The equation of state of the attractive Hubbard model on the square lattice with flux π

Spin-½ electrons move on an infinite two-dimensional lattice with sites A and B in each cell. Each cell's bonds, with the far end's cell offset in brackets, are of two types:
  α: A–B, B–A(1,0), with t = 1
  β: A–A(0,1), with t = 1; B–B(0,1), with t = −1
Each site has four bonds.

  H = −Σ_bonds t T_ij + Σ_sites U d_i,

with T_ij = Σ_σ (c†_iσ c_jσ + h.c.), n_i = n_i↑ + n_i↓ and d_i = n_i↑ n_i↓. Here U = −6. Let e(n) be the ground-state energy per site at n electrons per site. What do bounds on it prove about the chemical potential, the charge gap at n = 1/2 and phase separation?

Bounds are rounded outwards (lower ones down, upper ones up), and the lines' intercepts down. Percentages come from the printed numbers.

Lower bounds come from Anderson's argument. In a symmetry-averaged state equivalent terms have equal means, so one cell of H − μ Σ n_i has the same mean as any cluster operator h with the same total coefficient for each type of term. That mean is at least the lowest level of h over all particle numbers. All sites are equivalent. Symmetries may change signs of c, so within a type a hopping on a bond of opposite t counts with a minus sign. The coefficients are optimized on the sites A00 B00 A01 B01, and then on B00 A01 B01 A02 B02 B03 A11 A12, there with T_ij and S_i·S_j allowed on further pairs (S_i the spin at i), in 4 s a point. Sites are named by position, so B10 is site B of cell (1,0). Upper bounds are from mean-field states or strips in matrix-product states of bond dimension up to 64. The gap between the two is given relative to the energy that the upper bound gains over uncorrelated sites, filled at random so as to minimize just the on-site terms.

At n = 1/2, with sites numbered from 1 as listed, the coefficients on four sites, at μ = −4.56, round to
  h = −2(T_12 + T_34)/2 − T_13 + T_24 − 6(d_1 + d_3)/2 − 6(d_2 + d_4)/2 + 4.56(n_1 + n_3)/2 + 4.56(n_2 + n_4)/2.
With 0, 1, 2, … electrons the lowest levels are about 0.00, 0.87, −0.142, 0.65, −0.138, 2.21, 2.98, 5.55, 6.24. The proved minimum gives e ≥ [−0.1416 − 4.56]/2 ≥ −2.351.

The table's other lower bounds, including all those on 8 sites, come from separate certificates that are not shown. Unless stated otherwise, what follows uses the better lower bound in each row. Each certificate holds at every density, as a line of slope μ below e(n).
n | lower bound, 4 sites | lower bound, 8 sites | upper bound | uncorrelated sites | gap | the better bound's line
1/4 | −1.176 | −1.079 | −0.997 | −0.750 | 33% | −0.001 − 4.313n
1/2 | −2.351 | −2.142 | −1.949 | −1.500 | 43% | −0.023 − 4.238n
3/4 | −3.490 | −3.125 | −2.842 | −2.250 | 48% | −0.467 − 3.545n
1 | −4.629 | −3.931 | −3.663 | −3.000 | 40% | −0.933 − 2.998n
5/4 | −4.990 | −4.625 | −4.342 | −3.750 | 48% | −1.558 − 2.454n
Exactly, e(0) = 0 and e(2) = −6.

Since e is convex, its slopes on either side of n lie between those of any chords to a lower and a higher density. The best chords give:
  n = 1/4: μ ≥ (−1.079 − 0)/0.25 ≥ −4.32 and μ ≤ (−2.842 + 1.079)/0.5 ≤ −3.52
  n = 1/2: μ ≥ (−2.142 − 0)/0.5 ≥ −4.29 and μ ≤ (−3.663 + 2.142)/0.5 ≤ −3.04
  n = 3/4: μ ≥ (−3.125 − 0)/0.75 ≥ −4.17 and μ ≤ (−4.342 + 3.125)/0.5 ≤ −2.43
  n = 1: μ ≥ (−3.931 + 0.997)/0.75 ≥ −3.92 and μ ≤ (−6 + 3.931) ≤ −2.06
  n = 5/4: μ ≥ (−4.625 + 2.842)/0.5 ≥ −3.57 and μ ≤ (−6 + 4.625)/0.75 ≤ −1.83
The charge gap at n = 1/2, the jump of the slope, is at most −3.04 + 4.29 = 1.25. Chords cannot show that it is positive.

If two densities coexist, e is linear between them. That rules out these pairs, and any that enclose them:
  0 and 1: mixed with weights 3/4 and 1/4, they have energy at least −0.983, but e(1/4) ≤ −0.997;
  3/4 and 2: mixed with weights 3/5 and 2/5, they have energy at least −4.275, but e(5/4) ≤ −4.342.

At a given μ the density minimizes e − μn. A line a + sn and a trial value Φ of e − μn then require a + (s − μ)n ≤ Φ.
  At μ = −3.9 the state with n = 1/4 reaches −0.022, so n ≥ (−0.022 + 0.001)/(−4.313 + 3.9) ≥ 0.05 and n ≤ (−0.022 + 0.933)/(−2.998 + 3.9) ≤ 1.01.
  At μ = −3.6 the state with n = 1/2 reaches −0.149, so n ≥ (−0.149 + 0.001)/(−4.313 + 3.6) ≥ 0.20 and n ≤ (−0.149 + 1.558)/(−2.454 + 3.6) ≤ 1.23.
  At μ = −3.2 the state with n = 1 reaches −0.463, so n ≥ (−0.463 + 0.023)/(−4.238 + 3.2) ≥ 0.42 and n ≤ (−0.463 + 1.558)/(−2.454 + 3.2) ≤ 1.47.
  At μ = −2.8 the state with n = 1 reaches −0.863, so n ≥ (−0.863 + 0.023)/(−4.238 + 2.8) ≥ 0.58.